A particle in a convex quadrilateral

The vertices are A(0, 0), B(3, 1), C(4, 2) and D(3, 3). Bound the lowest eigenvalue λ of the continuum −∇² with hard walls.

Bounds are rounded outwards (lower ones down, upper ones up), and mean energies are rounded up. Gaps and errors come from the printed bounds.

Each side has a linear function d that vanishes on it, and a point's distance from it is d/|∇d|.

side | function | length | value at (3, 2) | length/distance
AB | d₁ = 3y − x | √10 | 3 | 10/3
BC | d₂ = y + 2 − x | √2 | 1 | 2
CD | d₃ = 6 − x − y | √2 | 1 | 2
DA | d₄ = x − y | 3√2 | 1 | 6

The area is S = 4, the perimeter P = 10.233, and the last column adds up to Q = 13.333. As d₂ + d₄ = 2, the inradius is R ≤ 2/(√2 + √2) ≤ 0.7072. With j = 2.4048255… the first zero of J₀, the classical inequalities for convex regions give:

name | inequality | bound
Hersch | λ ≥ (π/2R)² | 4.933
Makai | λ ≥ (πP/4S)² | 4.037
Faber–Krahn | λ ≥ πj²/S | 4.542
Pólya–Szegő | λ ≤ j²Q/2S | 9.639
Pólya | λ ≤ (πP/2S)² | 16.15

Next, |∇ψ|² = (1/5)(∂xψ + 2∂yψ)² + (1/5)(2∂xψ − ∂yψ)². The longest chords in these directions are (6/5)×(1, 2) (between D and (9/5, 3/5)) and (2/3)×(2, −1) (between C and (8/3, 8/3)). On a chord t×v, the squared derivative along v costs at least π²/t², so λ ≥ π²(5/36 + 9/20) ≥ 5.812.

Barta's bound is the infimum of −∇²φ/φ for a positive φ. With φ = d₁^0.4 d₂^0.6 d₃^0.7 d₄ that ratio is

2.4/d₁² + 0.48/d₂² + 0.42/d₃² − 1.92/(d₁d₂) + 1.12/(d₁d₃) + 3.2/(d₁d₄) + 2.4/(d₂d₄).

Exact Bernstein coefficients on 18 triangles show it to be at least 4.23. At (2.8, 1.8), where d = (2.6, 1, 1.4, 1), it is 4.249. This bound is below Hersch's.

Crouzeix–Raviart elements prove λ₂ ≥ 11.7, so Temple's bound is mean − variance/(11.7 − mean). The trial states are d₁d₂d₃d₄ times a polynomial. The mean energy and variance below belong to the polynomial that is best for Temple, and Rayleigh's upper bound has its own.

degree | terms | mean | variance | Temple | Rayleigh | gap/Rayleigh | time
0 | 1 | 10.61 | 136 | no bound | 10.61 | – | 7 ms
1 | 3 | 7.680 | 18.708 | 3.026 | 7.457 | 59% | 9 ms
2 | 6 | 7.304 | 12.89 | 4.371 | 7.191 | 39% | 10 ms
4 | 15 | 7.222 | 8.93 | 5.227 | 7.014 | 25% | 20 ms
6 | 28 | 7.796 | 8.205 | 5.694 | 6.986 | 18% | 30 ms
8 | 45 | 8.442 | 8.035 | 5.975 | 6.9774 | 14% | 50 ms

Lehmann–Goerisch with 436 quintic finite-element functions gives 6.970836 ≤ λ ≤ 6.970839. Measured from the latter, Temple's error at degree 8 is about 150 times Rayleigh's. At B, with 153.4°, ψ grows as r^1.17, but these polynomials as r².